Certifying the spin gap of a C₁₄H₁₄ dianion with one hexagon in the Hubbard model

The neutral parent is C₁₄H₁₄, with the SMILES [CH2]C(=C)C(=C)C=C1C=CC(=C)C=C1[CH2]. Its 14 carbons, numbered in that order, have one π orbital each, and the 14 bonds are 1–2–3, 4–5, 6–7–8–9–10–11, 12–13–14, 2–4, 4–6, 7–13 and 10–12. The Hamiltonian is H = −t Σ hᵢⱼ + U Σ nᵢ↑nᵢ↓, where hᵢⱼ = Σσ (c†ᵢσ cⱼσ + h.c.) hops along a bond. Here t = 1 and U = 1, so energies are in units of t.

For 16 π electrons in this finite lattice model, E(M) is the lowest energy with Sᶻ = M, that is, with total spin at least M. Is the ground state a singlet, and by what margin?

Bounds are rounded outwards (lower ones down, upper ones up). Gaps and ratios come from the rounded numbers.

The Hückel levels are ±2.301, ±1.993, ±1.510, ±1.222, ±0.929, ±0.312 and 0 (twice), so 16 free electrons close a shell below a gap of 0.312.

Free electrons have −16.53 at M = 0 and −16.22 at M = 1. With the interaction, matrix-product states of bond dimension 200 give E(0) ≤ −12.107 and E(1) ≤ −11.964.

The trial states suggest Δ = E(1) − E(0) ≈ 0.143, but a positive lower bound on Δ needs a lower bound on E(1) above −12.107. We minimize ⟨H⟩ over moments for which ⟨A†B⟩ is a positive semidefinite matrix, and verify the dual solution in interval arithmetic. The sector enters as ⟨A†Z⟩ = 0 for Z = Σnᵢ − 16 and, for M = 1, the total Sᶻ − 1. Moments are averaged over the symmetry (1↔3). Rung 0 draws A and B from 1, cᵢσ, nᵢ, nᵢ↑nᵢ↓, cᵢ↑cᵢ↓ and the spins Sᵢ, and each later rung adds a family, all together with adjoints, spin-rotated images and i ↔ j.

rung | added | moments | seconds | E(0) ≥ | E(1) ≥ | Δ ≥ | Δ ≤
0 | – | 578 and 1063 | 2.0 | −14.533 | −14.222 | −2.115 | 2.569
1 | nᵢ↓cᵢ↑ on the 14 atoms | 814 and 1535 | 3.8 | −12.455 | −12.220 | −0.113 | 0.491
2 | Sᶻᵢcⱼ↑ + S⁻ᵢcⱼ↓ on the 14 bonds | 1688 and 3335 | 25 | −12.268 | −12.117 | −0.010 | 0.304

No rung proves Δ > 0: the last leaves 0.153 between the bounds on E(1), which is 1.1 times the expected gap. The differences of each rung's two lower bounds, 0.235 and 0.151 from rung 1 on, are only estimates. At rung 1, a rotation-invariant mixture with only ⟨S²⟩ ≥ 2 has 814 moments and gives E(1) ≥ −12.455, a loss of 0.235.

Some uncertified moments at rung 2, beside the symmetry-averaged trial states', are:

moment | M = 0, optimum | M = 0, trial | M = 1, optimum | M = 1, trial
⟨Sᶻ₁⟩ | 0.000 | 0.000 | 0.152 | 0.274
⟨Sᶻ₂⟩ | 0.000 | 0.000 | −0.006 | −0.034
⟨Sᶻ₄⟩ | 0.000 | 0.000 | 0.002 | −0.0002
⟨Sᶻ₅⟩ | 0.000 | 0.000 | 0.142 | 0.148
⟨Sᶻ₆⟩ | 0.000 | 0.000 | 0.088 | 0.082
⟨Sᶻ₇⟩ | 0.000 | 0.000 | 0.033 | 0.039
⟨Sᶻ₈⟩ | 0.000 | 0.000 | 0.023 | 0.014
⟨Sᶻ₉⟩ | 0.000 | 0.000 | 0.066 | 0.075
⟨h₁₂⟩ | 1.290 | 1.298 | 1.271 | 1.287
⟨h₂₄⟩ | 0.715 | 0.693 | 0.734 | 0.706
⟨h₄₅⟩ | 1.475 | 1.557 | 1.385 | 1.395
⟨h₄₆⟩ | 1.026 | 0.950 | 1.071 | 1.082
⟨h₆₇⟩ | 1.254 | 1.372 | 1.148 | 1.156
⟨h₇₈⟩ | 1.040 | 0.962 | 1.087 | 1.085
⟨h₇,₁₃⟩ | 0.822 | 0.794 | 0.839 | 0.824
⟨h₈₉⟩ | 1.481 | 1.569 | 1.398 | 1.424

For other values of U the first rungs give these lower bounds on Δ.

U | E(0) ≤ | E(1) ≤ | difference | rung 1 | rung 2
2 | −8.172 | −8.143 | 0.029 | −0.746 | −0.393
4 | −1.736 | −1.731 | 0.005 | −1.591 | −0.771
8 | 8.579 | 8.583 | 0.004 | −2.404 | −1.101
16 | 26.095 | 26.127 | 0.032 | −2.838 | −1.260